Second-order bounds on the valence population of Mg in MgBr⁻

MgBr⁻ has a bond of 2.65 Å, with z pointing from Mg to Br. Ĥ is the Coulomb Hamiltonian of 10 electrons (38 more are frozen) in 8 orbitals: 10σ² 11σ² 5π⁴ 12σ² of Hartree–Fock (RHF) in aug-cc-pVDZ, and the 3 virtual combinations closest to the ANO-RCC-MB space. Its rounded integrals define a finite-basis problem, not the continuum one. Energies are in Eh, with totals counted from E(RHF) = −2772.100 Eh. The Fock levels are 10σ −0.776 (93% on Br), 11σ −0.255 (87% on Br), 5π −0.219 (97% on Br), 12σ −0.058 (94% on Mg), 6π 0.235 (97% on Mg) and 13σ 0.330 (86% on Mg). Percentages are uncertified weights of orbitals on atoms and, below, of vectors in excitations i → a of the RHF determinant (only the largest are listed).

ψ is the lowest of 328 ¹A₁ states (in C₂v), and A is the valence population of Mg, the number of electrons in its atomic orbitals. Operators are projected on these states. Atomic orbitals are the valence ANO-RCC-MB functions, projected on the active orbitals and Löwdin-orthogonalized. Enclose ⟨A⟩ in ψ with a width quadratic in the error of the trial states φ: the normalized Møller–Plesset wavefunctions through a given order. A sharp floor under the second level may be used. Bounds are rounded outwards. Widths are taken from the printed bounds; other table entries, intermediate steps and diagnostics use unrounded values.

As exceptions, shares of the width and ratios quoted in the text come from the printed numbers. The bound s on the sine of φ's angle to ψ is rounded up.

The one-electron matrix of A has the rounded eigenvalues 0 (×4), 1 (×4). Filling the unrounded ones from either end with 5 pairs gives A₋ = 2 ≤ A ≤ A₊ = 8. The second ¹A₁ level (79% 12σ → 13σ), rounded down, is β = 0.215. A verified Cholesky factorization of Ĥ − β plus a rank-one term proves that only ψ lies below it (this step needs the whole matrix, and is not timed below). Let E and a be the means in φ, r = (Ĥ − E)φ, σ = ‖r‖ and f = (A − a)φ. By Temple and Eckart, the sine of φ's angle to ψ is at most s = σ/√(σ² + (β − E)²).

For x ⊥ φ, subtracting [Ĥ, |x⟩⟨φ| − |φ⟩⟨x|] from A leaves ⟨A⟩ unchanged since ψ is an eigenstate (the hypervirial theorem). In φ, the mean becomes a′ = a − 2⟨r, x⟩ and the spread ρ = ‖f − Kx‖, where K is Ĥ − E projected off φ. Splitting ψ along and across φ then puts ⟨A⟩ between a′ ∓ 2sρ + s²(A∓ − a′ ∓ 2σ‖x‖), and solving Kx ≈ f removes the term linear in s.

Order 3 has E = −0.0232 and σ = 0.01020, so s = 0.01020/√(0.01020² + 0.2382²) ≈ 0.0428. It has a = 2.4048, ‖f‖ = 0.5652 and ⟨r, f⟩ = −0.000605. On f, K has mean 0.54303 and root mean square 0.61038, so the best multiple is x = (0.54303/0.61038²) f = 1.46 f, with ρ = 0.5652×√(1 − (0.54303/0.61038)²) ≈ 0.258. With x minimizing ρ among m vectors f, Kf, …:
m | ms | ρ | ‖x‖ | a′ | 2sρ | lower | upper
0 | – | 0.565 | 0 | 2.4048 | 0.0484 | 2.35 | 2.47
1 | 2 | 0.258 | 0.824 | 2.4065 | 0.0221 | 2.383 | 2.439
2 | 6 | 0.161 | 1.13 | 2.4078 | 0.0138 | 2.393 | 2.432
4 | 11 | 0.0610 | 1.37 | 2.4083 | 0.00522 | 2.402 | 2.424
8 | 16 | 0.0137 | 1.43 | 2.4082 | 0.00117 | 2.406 | 2.420
16 | 22 | 0.000239 | 1.43 | 2.4080 | 2.04×10⁻⁵ | 2.407 | 2.419
32 | 31 | 2.38×10⁻⁷ | 1.43 | 2.4080 | 2.03×10⁻⁸ | 2.407 | 2.419

At m = 16 the bounds are 2.4080 − 2.04×10⁻⁵ − 0.00183×(0.408 + 0.029) and 2.4080 + 2.04×10⁻⁵ + 0.00183×(5.592 + 0.029). The two terms in ρ are then 0.34% of the width, against 81% at m = 0. The last x is 47% 5π → 6π, 28% 11σ → 13σ and 7.5% 10σ → 13σ, and its largest contributions to a′ − a are 0.0020 (5π → 6π), −0.0013 (12σ → 13σ) and 0.0013 (11σ → 13σ).

Diagonalization gives 2.40813, from which these errors are counted. Each row uses the first m within 15% of its best width, and the last column divides its width by 0.0199, the distance from RHF's 2.3882 to the uncertified true 2.4081 (A₋ or A₊ marks a bound no better than that):
φ | dimension | σ | s | error of a | of the last a′ | width at m = 0 | m used | lower | upper | relative width
RHF | 1 | 0.101 | 0.427 | −0.020 | −0.0025 | 2.0 | 4 | 2.2 | 3.6 | 70
order 1 | 44 | 0.0429 | 0.181 | −0.017 | −0.00057 | 0.61 | 8 | 2.38 | 2.60 | 11
order 2 | 251 | 0.0202 | 0.0850 | −0.0063 | −0.00033 | 0.24 | 8 | 2.402 | 2.452 | 2.5
order 3 | 328 | 0.0102 | 0.0428 | −0.0034 | −0.00012 | 0.12 | 16 | 2.407 | 2.419 | 0.60
order 4 | 328 | 0.00567 | 0.0238 | −0.0015 | −3.8×10⁻⁵ | 0.058 | 16 | 2.4078 | 2.4113 | 0.18
order 6 | 328 | 0.00333 | 0.0140 | −0.00045 | −4.5×10⁻⁶ | 0.034 | 16 | 2.4080 | 2.4093 | 0.065
order 8 | 328 | 0.00305 | 0.0128 | −0.00013 | −2.4×10⁻⁶ | 0.031 | 16 | 2.40805 | 2.40906 | 0.051

From order 1 to order 8, s falls 14-fold, the plain width 20-fold and the corrected one 220-fold. The RHF value, 2.388187, is first excluded by order 2, and order 8 proves that correlation in this space raises ⟨A⟩ by 0.01986 to 0.02088. The net charge on Mg, 2 − ⟨A⟩, lies in [−0.40906, −0.40805]. Of the uncertified shift, 0.0199, changes of occupation (chiefly 11σ −0.008, 5π −0.005, 12σ −0.112, 6π +0.111 and 13σ +0.014) supply 0.0142. The other 0.0057 is off-diagonal, A_pq times the density matrix, with its largest terms from 5π–6π (4×0.157×0.0187 ≈ 0.012), 11σ–12σ (2×0.221×(−0.0214) ≈ −0.0095) and 11σ–13σ (2×0.229×0.0180 ≈ 0.0082).

Changing Mg–Br from 2.65 Å, with new orbitals, order 8 gives:
Mg–Br | RHF | range | s | m | ρ | a′ | lower | upper
2.30 Å | 2.502 | [2, 8] | 0.0031 | 16 | 0.00021 | 2.523137 | 2.523130 | 2.523189
3.10 Å | 2.255 | [2, 8] | 0.040 | 16 | 0.00044 | 2.2695 | 2.2690 | 2.2786
3.60 Å | 2.144 | [2, 8] | 0.056 | 16 | 0.00063 | 2.149 | 2.148 | 2.168
4.20 Å | 2.064 | [2, 8] | 0.037 | 16 | 0.00051 | 2.0642 | 2.0640 | 2.0720

So ⟨A⟩ falls at each step from 2.30 Å to 4.20 Å.